The first electron miniband of a CdTe/CdMgTe superlattice with three layers in 6.3 nm

At zero in-plane momentum, an electron's envelope u(z) has H = −(d/dz) p (d/dz) + V, with p = (38.1/m) meV nm² for a relative mass m. These model layers repeat without end:

layer | material | d (nm) | V (meV) | m
1 | Cd0.7Mg0.3Te | 0.8 | 360 | 0.12
2 | CdTe | 4 | 0 | 0.1
3 | Cd0.9Mg0.1Te | 1.5 | 120 | 0.11

Enclose miniband 1 for all Bloch vectors, in meV.

All bounds are rounded outwards (lower ones down, upper ones up). Widths, gaps and percentages come from the printed bounds.

A free (Neumann) cut lets u jump, so it can only lower the levels. A hard (Dirichlet) one forces u = 0, and can only raise them. Neither leaves any dependence on the Bloch vector. Cutting all three interfaces leaves boxes with levels V + p(jπ/d)², from j = 0 if free and j = 1 if hard. Here p ≈ 317.50, 381.00, 346.36 and pπ²/d² ≈ 4896.2, 235.02, 1519.3. Rounded outwards, the free levels start 0, 120 and the hard ones 236, 941.

Each level is certified by a count. A layer's solution with end values u and w gives ⟨H − E⟩ = a(u² + w²) − 2buw, where q = √(|E − V|/p), a = pq cot qd and b = pq/sin qd (hyperbolic if E < V). Adding these forms gives an exact Schur complement, a cyclic matrix in which neighbouring interfaces couple by −b (the last by +b if u is antiperiodic). So the levels below E number Σ ⌊qd/π⌋, over layers with E > V, plus that matrix's negative pivots (Wittrick–Williams).

By Floquet theory the bottom of miniband 1 is the first periodic level. At E = 55.6, with p and q unrounded in the later columns:

layer | E − V | q | qd | a | b
1 | −304.4 | 0.9792 | 0.783 | 474.91 | 359.02
2 | 55.6 | 0.3820 | 1.528 | 6.23 | 145.68
3 | −64.4 | 0.4312 | 0.647 | 262.25 | 215.56

From the interface before layer 1, the diagonal is 737.16, 481.14, 268.48 and the corner entry −215.56. These rounded entries have pivots 737, 306, 0.30, of the same signs as the exact ones, so the count is 0 + 0 = 0 and the bottom is above 55.6.

The top of miniband 1 is the first antiperiodic level. At E = 100.9:

layer | E − V | q | qd | a | b
1 | −259.1 | 0.9034 | 0.723 | 463.68 | 364.32
2 | 100.9 | 0.5146 | 2.058 | −103.99 | 221.94
3 | −19.1 | 0.2348 | 0.352 | 240.38 | 226.20

From the interface before layer 1, the diagonal is 704.06, 359.69, 136.39 and the corner entry 226.20. These rounded entries have pivots 704, 171, −0.56, of the same signs as the exact ones, so the count is 0 + 1 = 1 and the top is below 100.9.

Bisecting on the same count gives the levels for each choice of cut:

cut at | bottom ≥ | top ≤ | excess over the last row's width | time
every interface | 0 | 236 | 422% | –
middle of layer 1 only | 52.3 | 104.6 | 16% | 51 ms on average
middle of layer 2 only | 54 | 210 | 245% | –
middle of layer 3 only | 47.8 | 110.3 | 38% | –
no cut | 55.64 | 100.83 | – | 36 ms

The free cut in layer 1 loses about 3.3 at the bottom. Adding γu² just after it and subtracting γu² just before it changes nothing in the uncut crystal, but makes the bound 54.78 at γ = 35, 55.64 at γ = 70 and 51.38 at γ = 140 meV nm. These γ are chosen from the uncut crystal's edge state, as about half, once and twice its p(du/dz)/u ≈ 70.5 there.

With no cut, the bottom is also at most 55.65 and the top at least 100.82, so the width lies in [45.17, 45.19]. Miniband 2 starts in [215.81, 215.82], so the gap above lies in [114.98, 115.00].